Coupled CH₃ tops in 2,5-dimethyloxazole

In 2,5-dimethyloxazole (SMILES Cc1cnc(C)o1), top 1 is a CH₃ on C and top 2 a CH₃ on C, with top 1 nearer to the N atom. Let φᵢ be top i's angle from the potential's minimum, right-handed about the bond that points out to it. With pᵢ = −i∂/∂φᵢ, yᵢ = 1 − cos 3φᵢ and sᵢ = sin 3φᵢ, the model on the torus is, in cm⁻¹,

H = 5.45p₁² + 5.48p₂² − 0.37p₁p₂ + 122y₁ + 233y₂ − 4s₁s₂.

The potential was fitted to MP2/def2-TZVP energies of relaxed structures (rms error 9 cm⁻¹), and the kinetic terms come from the moments of inertia; the rounded numbers define H. Each pᵢ is conserved modulo 3. Let E(σ₁,σ₂) be the lowest level with pᵢ ≡ σᵢ, and bound E(0,0), E(1,0), E(0,1), E(1,1) and E(1,−1) well enough to order them. All claims are about this model, not about experiment.

Bounds, including derived ones and the separated tops' levels, are rounded outwards (lower ones down, upper ones up), unless marked ≈. The percentage comes from the printed numbers.

First separate the tops, using −0.37p₁p₂ ≥ −0.185(p₁² + p₂²) and −4s₁s₂ ≥ −2(s₁² + s₂²). Then H ≥ h₁ + h₂, with h₁ = 5.265p₁² + 122y₁ − 2s₁² and h₂ = 5.295p₂² + 233y₂ − 2s₂². Plane waves with a bounded tail give their two lowest levels from below: h₁ has 49.921 and 144.238 for σ = 0, and 50.001 and 142.243 for σ = ±1; h₂ has 70.891 and 206.146 for σ = 0, and 70.896 and 205.976 for σ = ±1. The sum of the two tops' lowest levels bounds a sector's lowest level. The smaller sum with one top excited, β, bounds its next level.

sector | separable bound | β
(0,0) | 120.812 | 215.129
(1,0) | 120.892 | 213.134
(0,1) | 120.817 | 215.134
(1,1) | 120.897 | 213.139
(1,−1) | 120.897 | 213.139

Against the upper bound E(0,0) ≤ 123.927691 found below, this is 3.12 too low (2.5% of E(0,0), in 400 ms), whereas the product state closest to the last Ritz vector below gives E(0,0) ≤ 123.9308, 0.0031 higher. Switching on one coupling at a time (uncertified), −0.37p₁p₂ moves the level by −0.016 and leaves a slack of 2.0; −4s₁s₂ moves the level by −0.0053 and leaves a slack of 1.1.

In waves with pᵢ = σᵢ + 3kᵢ, the diagonal is the kinetic energy plus 355, and the elements for a step in (p₁, p₂) are −61 for ±(3, 0), −116.5 for ±(0, 3), 1 for ±(3, 3) and −1 for ±(3, −3). Keep |kᵢ| ≤ M. The Ritz vector's mean and variance, evaluated exactly, go into Temple's inequality with β. In the table it first beats the separable bound at M = 3, where it is 123.9596 − 29.113/(215.129 − 123.9596) ≈ 123.640 for E(0,0). Differences between sectors are taken before the levels' bounds are rounded.

M | E(0,0) | E(1,0) − E(0,0) | E(0,1) − E(0,0) | E(1,1) − E(1,−1) | time
1 | [41, 148] | [−114, 109] | [−112, 110] | [−125, 125] | 8 ms
2 | [117.0, 125.3] | [−9, 9] | [−10, 9] | [−12, 12] | 20 ms
3 | [123.64, 123.96] | [−0.25, 0.42] | [−0.52, 0.36] | [−0.6, 0.6] | 30 ms
4 | [123.9230, 123.9281] | [0.087, 0.098] | [−0.006, 0.011] | [−0.012, 0.012] | 50 ms
5 | [123.927657, 123.927693] | [0.092979, 0.093051] | [0.00527, 0.00541] | [−0.00011, 0.00010] | 80 ms
6 | [123.927690, 123.927691] | [0.093015, 0.093016] | [0.0053674, 0.0053681] | [−5.04×10⁻⁶, −4.11×10⁻⁶] | 100 ms
7 | [123.927690, 123.927691] | [0.093015, 0.093016] | [0.0053679, 0.0053680] | [−4.5734×10⁻⁶, −4.5710×10⁻⁶] | 100 ms

The sign of E(1,0) − E(0,0) is fixed at M = 4, the sign of E(0,1) − E(0,0) is fixed at M = 5 and the sign of E(1,1) − E(1,−1) is fixed at M = 6. The last row's bounds also put E(1,0) − E(0,1) in [0.087647, 0.087648] and E(1,1) − E(1,0) in [0.0053650, 0.0053651], so the order in 2,5-dimethyloxazole is E(0,0) < E(0,1) < E(1,0) < E(1,1) < E(1,−1). The splitting E(1,0) − E(0,0) is 2.7885 to 2.7886 GHz. For independent tops the splittings would add; here the mean of E(1,±1) departs from that by an amount in [−6.21×10⁻⁷, −6.17×10⁻⁷]. Alone, and uncertified, −0.37p₁p₂ would make E(1,1) − E(1,−1) equal to −4.6×10⁻⁶, and −4s₁s₂ to 4.3×10⁻¹¹.

Gaps and ratios use the printed bounds unless stated. Intermediate decimals and uncertified values are each rounded from full precision. The conclusions use the row M = 7.